A relativistic kinetic energy with a cubic-plus-quartic potential on the line

(a) A particle on the line has H = √(p² + M²) + V with M = 0 and V = 2x⁴ + |x|³ (ħ = c = 1). Enclose its lowest energy E₀.
(b) As in (a), with V = 2x⁴ + 2|x|³.
(c) As in (a), with V = 2x⁴ + 4|x|³.

Bounds are rounded outwards (lower ones down, upper ones up). Gaps and percentages come from the rounded numbers as printed.

(a) As e^(−t|p|) preserves positivity, Barta's |p| ≥ (|p|φ)/φ holds for φ > 0. On the Poisson kernel b(b² + x²)^(−1), |p| acts as −∂/∂b. Take x > 0, since all terms are even.

φ = (1 + x²)^(−1) gives |p| ≥ (1 − x²)/(1 + x²). With U = V + (1 − x²)/(1 + x²),
  (x² + 1)(U − 4/5) = 2x⁶ + x⁵ + 2x⁴ + x³ − 9x²/5 + 1/5 = x(x − 1/2)²(2x³ + 3x² + 9x/2 + 19/4) + (73/40)(x − 95/292)² + 319/46720 ≥ 0
so E₀ ≥ 4/5 = 0.8.

Upper bound. The state ψ = e^(−a²x²/2) has ⟨H⟩ = a/√π + 3/(2a⁴) + 1/(√π·a³). That is least near a = 1.74, and a = 5/3 gives E₀ ≤ 5/(3√π) + 243/1250 + 27/(125√π) < 1.257.

So 0.800 ≤ E₀ ≤ 1.257, a gap of 37% of the height above M + min V (1.25). Numerically (uncertified) E₀ ≈ 1.2473. On the same scale the lower bound misses it by 36%, and the upper by 0.78%.

(b) φ = (1 + x²)^(−1) gives |p| ≥ (1 − x²)/(1 + x²). With U = V + (1 − x²)/(1 + x²),
  (x² + 1)(U − 13/15) = 2x⁶ + 2x⁵ + 2x⁴ + 2x³ − 28x²/15 + 2/15 = (x − 2/5)²(2x⁴ + 18x³/5 + 95x²/24 + 25x/6 + 5/6) + 361x⁴/600 + 53x³/125 ≥ 0
so E₀ ≥ 13/15 > 0.866.

Upper bound. The state ψ = e^(−a²x²/2) has ⟨H⟩ = a/√π + 3/(2a⁴) + 2/(√π·a³). That is least near a = 1.85, and a = 2 gives E₀ ≤ 2/√π + 3/32 + 1/(4√π) = 3/32 + 9/(4√π) < 1.364.

So 0.866 ≤ E₀ ≤ 1.364, a gap of 37% of the height above M + min V (1.35). Numerically (uncertified) E₀ ≈ 1.3460. On the same scale the lower bound misses it by 36%, and the upper by 1.3%.

(c) φ = (16/25 + x²)^(−1) gives |p| ≥ (4/5 − 5x²/4)/(16/25 + x²). With U = V + (4/5 − 5x²/4)/(16/25 + x²),
  (25x² + 16)(U − 2523/2500) = 50x⁶ + 100x⁵ + 32x⁴ + 64x³ − 1412x²/25 + 2408/625 = (x − 2/5)²(50x⁴ + 140x³ + 197x²/2 + 602x/5 + 602/25) + 75x⁴/2 ≥ 0
so E₀ ≥ 2523/2500 > 1.009.

Upper bound. The state ψ = e^(−a²x²/2) has ⟨H⟩ = a/√π + 3/(2a⁴) + 4/(√π·a³). That is least near a = 2.04, and a = 2 gives E₀ ≤ 2/√π + 3/32 + 1/(2√π) = 3/32 + 5/(2√π) < 1.505.

So 1.009 ≤ E₀ ≤ 1.505, a gap of 33% of the height above M + min V (1.50). Numerically (uncertified) E₀ ≈ 1.5001. On the same scale the lower bound misses it by 33%, and the upper by 0.33%.